Ising model on the hexagonal lattice of chains: how to share the energy among clusters

The infinite hexagonal lattice of chains consists of the integer points (x, y, z), with metric R² = 3x² + 3xy + 3y² + 2z². Each site has a spin σ = ±1, and H = Σ J σᵢσⱼ, counting each pair once, with couplings labelled by symmetry class.

class | R² | example | pairs per site
1 | 2 | (0,0,0) to (0,0,1) | 1
2 | 3 | (0,0,0) to (1,0,0) | 3
3 | 5 | (0,0,0) to (1,0,1) | 6
4 | 8 | (0,0,0) to (0,0,2) | 1

Bound the ground-state energy per site, E₀, for (J₁, J₂, J₃, J₄) = (−5, 3, 2, −1), (5, 1, −2, −1) and (4, 2, 1, 2).

With spatial averages C = ⟨σᵢσⱼ⟩, the energy per site is E = J₁C₁ + 3J₂C₂ + 6J₃C₃ + J₄C₄. If a cluster's energy ε averages to E over its symmetry images, then E₀ ≥ min ε. Equal shares divide each coefficient by the number of such terms in the cluster. Optimized shares, from a linear program, move weight between terms that are congruent under the lattice's symmetries. Consistent marginals also allow differences of congruent products that are not in H, which average to zero too. Every bound is checked exactly on all states. The clusters need not be nested, and a site's letter also stands for its value.

sites | cluster | terms in C₁, C₂, C₃, C₄ | states up to symmetry
6 | a (0,0,−1), b (1,−1,0), c (−1,0,0), d (0,0,0), e (0,1,0), f (0,0,1) | 2, 3, 6, 1 | 24
9 | a (0,0,−1), b (0,−1,0), c (1,−1,0), d (−1,0,0), e (0,0,0), f (1,0,0), g (−1,1,0), k (0,1,0), l (0,0,1) | 2, 12, 12, 1 | 78
10 | a (0,0,0), b (1,0,0), c (0,1,0), d (0,0,1), e (1,0,1), f (0,1,1), g (1,1,1), k (0,0,2), l (1,0,2), m (0,1,2) | 6, 11, 16, 3 | 336
12 | a (0,0,−1), b (1,0,−1), c (0,1,−1), d (1,−1,0), e (0,0,0), f (1,0,0), g (−1,1,0), k (0,1,0), l (1,1,0), m (0,0,1), o (1,0,1), p (0,1,1) | 6, 15, 24, 3 | 484

The 6-site cluster can be checked by hand. The table below lists its states up to symmetry and a flip of all spins, with their sums of the terms in C₁, C₂, C₃, C₄, and their energies.
For (−5, 3, 2, −1), equal shares for (C₁, C₂, C₃, C₄) are (−5/2, 3, 2, −1), which gives ε₁ ≥ −27.
For (5, 1, −2, −1), equal shares are (5/2, 1, −2, −1), which gives ε₂ ≥ −21.
For (4, 2, 1, 2), equal shares are (2, 2, 1, 2), which gives ε₃ ≥ −8.

abcdef | sums of its terms | 2ε₁ | 2ε₂ | ε₃
++++++ | 2, 3, 6, 1 | 30 | −10 | 18
+++++− | 0, 3, 0, −1 | 20 | 8 | 4
++++−+ | 2, 1, 2, 1 | 2 | 2 | 10
++++−− | 0, 1, 0, −1 | 8 | 4 | 0
+++−++ | −2, −3, 6, 1 | 14 | −42 | −2
+++−+− | 0, −3, 0, −1 | −16 | −4 | −8
+++−−+ | −2, −1, 2, 1 | 10 | −22 | −2
+++−−− | 0, −1, 0, −1 | −4 | 0 | −4
++−+−+ | 2, −1, −2, 1 | −26 | 14 | 2
++−−−+ | −2, 1, −2, 1 | 6 | −2 | −2
+−−+−+ | 2, −3, −6, 1 | −54 | 26 | −6
+−−−−+ | −2, 3, −6, 1 | 2 | 18 | −2

For (−5, 3, 2, −1), take σ = −1 only where y ≡ 0 mod 2 (2-site cell). Its moments (C₁, C₂, C₃, C₄) are (1, −1/3, −1/3, 1), so E₀ ≤ −13. The table gives a lowest state of each cluster under equal shares, and its lower bounds. Gaps, in brackets, are relative to the ordering energy (a uniformly random configuration’s energy minus this one’s), 13. Consistent marginals gain nothing over optimized shares on these clusters. An entry “same” repeats the bound to its left.

sites | lowest state | equal | optimized
6 | +−−+−+ | −27 (108%) | same
9 | +−−−+−−−+ | −18 (38%) | −13
10 | +−−+−−++−− | −177/11 (24%) | −13
12 | ++−−+++−+++− | −13 | same

So E₀ = −13. On 9 sites equal shares pick +−−−+−−−+, which, averaged over the cluster's symmetries, gives ⟨be⟩ = −1 but ⟨bc⟩ = 1, although these are congruent.

For (5, 1, −2, −1), take σ = −1 only where y + z ≡ 0 mod 2 (2-site cell). Its moments are (−1, −1/3, 1/3, 1), so E₀ ≤ −11. Gaps, in brackets, are relative to the ordering energy, 11. Consistent marginals gain nothing over optimized shares on these clusters.

sites | lowest state | equal | optimized
6 | +++−++ | −21 (91%) | same
9 | ++++−++++ | −18 (64%) | −11
10 | +−−−++−+−− | −147/11 (21%) | −11
12 | ++−+−−+++++− | −11 | same

So E₀ = −11.

For (4, 2, 1, 2), take σ = −1 only where 2y + z ≡ 0, 1 mod 4 (4-site cell). Its moments are (0, −1/3, 0, −1), so E₀ ≤ −4. Gaps, in brackets, are relative to the ordering energy, 4. Consistent marginals gain nothing over optimized shares on these clusters.

sites | lowest state | equal | optimized
6 | +++−+− | −8 (100%) | same
9 | ++−−+++−− | −5 (25%) | −4
10 | ++−+−−+−−+ | −52/11 (18%) | −4
12 | ++−++−+−+−−+ | −4 | same

So E₀ = −4.

The linear programs for the two largest clusters took 0.2 s on 10 sites and 0.2 s on 12 sites.